Sum-rule bounds on the polarizability of SH₂F⁺

SH₂F⁺ has the mirror plane yz, with z pointing from S to F and the SH₂ bisector tilted by ω from −z towards +y. It has S–H = 1.38 Å, S–F = 1.58 Å, ∠HSH = 94° and ω = 77°. Ĥ is the Coulomb Hamiltonian of 6 electrons (20 more are frozen) in 6 orbitals: 9a′² 3a″² 10a′² of Hartree–Fock (RHF) in aug-cc-pVDZ, and the 3 virtual combinations spanning their coupled response to an electric field along y. Its rounded integrals define a finite-basis problem, not the continuum one. Energies are in Eh, with totals counted from E(RHF) = −497.784 Eh. The Fock levels are 9a′ −0.978 (78% on F), 3a″ −0.876 (37% on F), 10a′ −0.791 (70% on S), v₁ −0.086, v₂ −0.023 and v₃ 0.296. Percentages are uncertified weights of orbitals on sets of like atoms and, below, of vectors in excitations i → a of the RHF determinant (only the largest are listed).

ψ is the lowest of 95 ¹A′ states (in Cs). An excited state n, at ω above it, has strength s = |⟨n|Y|ψ⟩|², where Y sums the electrons' coordinates. Bound α_yy = 2Σs/ω in atomic units, from the sums m_k = Σsωᵏ, which are expectation values in ψ, and a sharp floor under ω. Bounds are rounded outwards. Widths are taken from the printed bounds; other table entries, intermediate steps and diagnostics use unrounded values.

Y takes ψ into 94 excited ¹A′ states, as 49% 10a′ → v₂, 28% 3a″ → v₁ and 17% 9a′ → v₃. The lowest (82% 10a′ → v₂) has ω ≥ Δ = 0.492. Both ψ and Δ come from an untimed diagonalization, and are then verified. The sums are m₀ = 4.04139, m₁ = 2.59407, m₂ = 1.77563 and m₃ = 1.30436. Putting every ω at Δ gives Unsöld's α_yy ≤ 2m₀/Δ = 8.0828/0.492 ≈ 16.5. The mean is a₁ = m₁/m₀ = 0.64188, so by convexity α_yy ≥ 8.0828/0.64188 ≈ 12.59. With the variance b₁² = m₂/m₀ − a₁² ≈ 0.02736, the worst case is a 2×2 matrix with elements a₁, b₁ and a* that has one level at Δ. That needs a* = 0.492 + 0.02736/(0.64188 − 0.492) ≈ 0.6745, so α_yy ≤ 8.0828/(0.64188 − 0.02736/0.6745) ≈ 13.45. From m₃ the true element is a₂ ≈ 0.8472, and 8.0828/(0.64188 − 0.02736/0.8472) ≈ 13.259 is a lower bound again. In general the sums through m_2k fix k Lanczos steps, and α_yy = 2m₀/(a₁ − b₁²/(a₂ − b₂²/…)). As the derivatives of 1/ω alternate in sign, this is too low when cut off after a_k (Gauss), and too high when closed by the a* that puts a pole at Δ (Radau):
k | a_k | b_k | a* | α_yy ≥ | ≤ | width/middle
1 | 0.6419 | 0.1654 | 0.6745 | 12.59 | 13.45 | 6.6%
2 | 0.8472 | 0.1913 | 0.7039 | 13.259 | 13.306 | 0.35%
3 | 1.595 | 0.6664 | 0.9906 | 13.2790 | 13.2870 | 0.060%
4 | 1.753 | 0.8702 | 1.485 | 13.2828 | 13.2849 | 0.016%

The 4 steps take 0.5 ms. At k = 2, Gauss puts the rounded strengths 3.086 at 0.550 and 0.955 at 0.939, and Radau 1.623 at 0.492, 1.937 at 0.671 and 0.481 at 1.030. The uncertified spectrum's main lines are 0.718 at 0.493 (82% 10a′ → v₂), 2.17 at 0.561 (83% 3a″ → v₁) and 0.697 at 0.945 (94% 9a′ → v₃). Radau's pole at Δ gives 50% of its bound, and the real level 22% of α_yy. The upper side has 46% of the unrounded slack. The oscillator strengths sum to 2m₁ = 5.19, against 6 active electrons.

For comparison, coupled Hartree–Fock with all electrons and all of aug-cc-pVDZ gives α_yy = 16.9 (uncertified). At a frequency ν < 0.492, 2/ω becomes 1/(ω − ν) + 1/(ω + ν). At k = 4, the ν² coefficient of α_yy lies in [40.07, 40.20], and α_yy(ν) in:
ν | k = 1 | k = 2 | k = 4
0.15 | [13.3, 14.6] | [14.215, 14.306] | [14.2564, 14.2626]
0.3 | [16.1, 19.5] | [18.24, 18.74] | [18.424, 18.487]
0.44 | [23.7, 51.3] | [33.8, 44.3] | [35.7, 38.9]

Changing S–F from 1.58 Å, with new orbitals:
S–F | Δ | m₀ | a₁ | b₁ | α_yy at k = 1 | at k = 4
1.40 Å | 0.468 | 4.102 | 0.6180 | 0.182 | [13.2, 14.5] | [14.1572, 14.1599]
1.80 Å | 0.530 | 3.702 | 0.6557 | 0.135 | [11.29, 11.78] | [11.6976, 11.6990]

So α_yy falls at each step from 1.40 Å to 1.80 Å.